Barta's bound for the Heisenberg model on a cube

For 8 spins 1/2, H = Σ Sᵢ·Sⱼ over 12 bonds: 1–2, 1–4, 1–6, 2–3, 2–7, 3–4, 3–8, 4–5, 5–6, 5–8, 6–7, 7–8. Bound the lowest energy E with total Sᶻ = 0, and the step from E to the lowest energy with Sᶻ = 1.

Bounds are rounded outwards (lower ones down, upper ones up) unless marked “about”. Errors and the step's range come from the printed bounds.

Rotating the sublattice {1,3,5,7} by π about z (Marshall) makes every exchange element −1/2, so E ≥ min Hψ/ψ for any ψ > 0 on the 70 configurations with 4 spins down. By Lieb–Mattis the ground state has spin (4 − 4)/2 = 0, so E is its energy. If a counts antiparallel bonds, ψ = 1 has Hψ/ψ = 3 − a. As a is at most 12 and averages 12×2×4×4/(8×7) = 48/7, −9 ≤ E ≤ −3.857.

Take ψ = tᵃ with t = 1.32. Exchanging an antiparallel bond's spins adds −½t^(the change in a) to the diagonal energy. The worst configuration at each a:
a | configurations | down spins of the worst | Hψ/ψ
12 | 2 | {1,3,5,7} | −3 − ½(12t⁻⁴) ≥ −4.977
8 | 30 | {2,3,5,6} | −1 − ½(8) ≥ −5.000
6 | 32 | {1,2,4,5} | −½(4t² + 2) ≥ −4.485
4 | 6 | {1,2,3,4} | 1 − ½(4t⁴) ≥ −5.072
So E ≥ −5.072. Raising t worsens the row a = 4, and lowering it a = 12. Numerically, those values of a hold 1.2% and 37% of the true state's weight.

For comparison, H is the sum of the stars of 3 bonds around {1,3,5,7}, with the minima −(3 + 2)/4, so E ≥ −4×1.25 = −5.

The eigenvector certifies −4.82009 ≤ E ≤ −4.82008. Barta's and Rayleigh's bounds, each optimized, with parameters counted after symmetry and errors relative to that upper end:
  tᵃ (1 parameter): −5.001 (3.8%) and −4.785 (0.73%)
  + pairs at distance 2 (2 parameters): −5.001 (3.8%) and −4.797 (0.48%)
  + all pairs (2 parameters): −5.001 (3.8%) and −4.797 (0.48%)
Rayleigh's best t is about 1.367, and at its unrounded value Barta's bound is about −6.0.

With 3 spins down, such functions give [−4.00001, −3.99999]. So by them alone the singlet–triplet gap lies between −4.00001 + 4.797 = 0.79699 and −3.99999 + 5.001 = 1.00101. That sector's eigenvector certifies [−4.00001, −3.99999], and the two eigenvectors narrow the difference to [0.82007, 0.8201].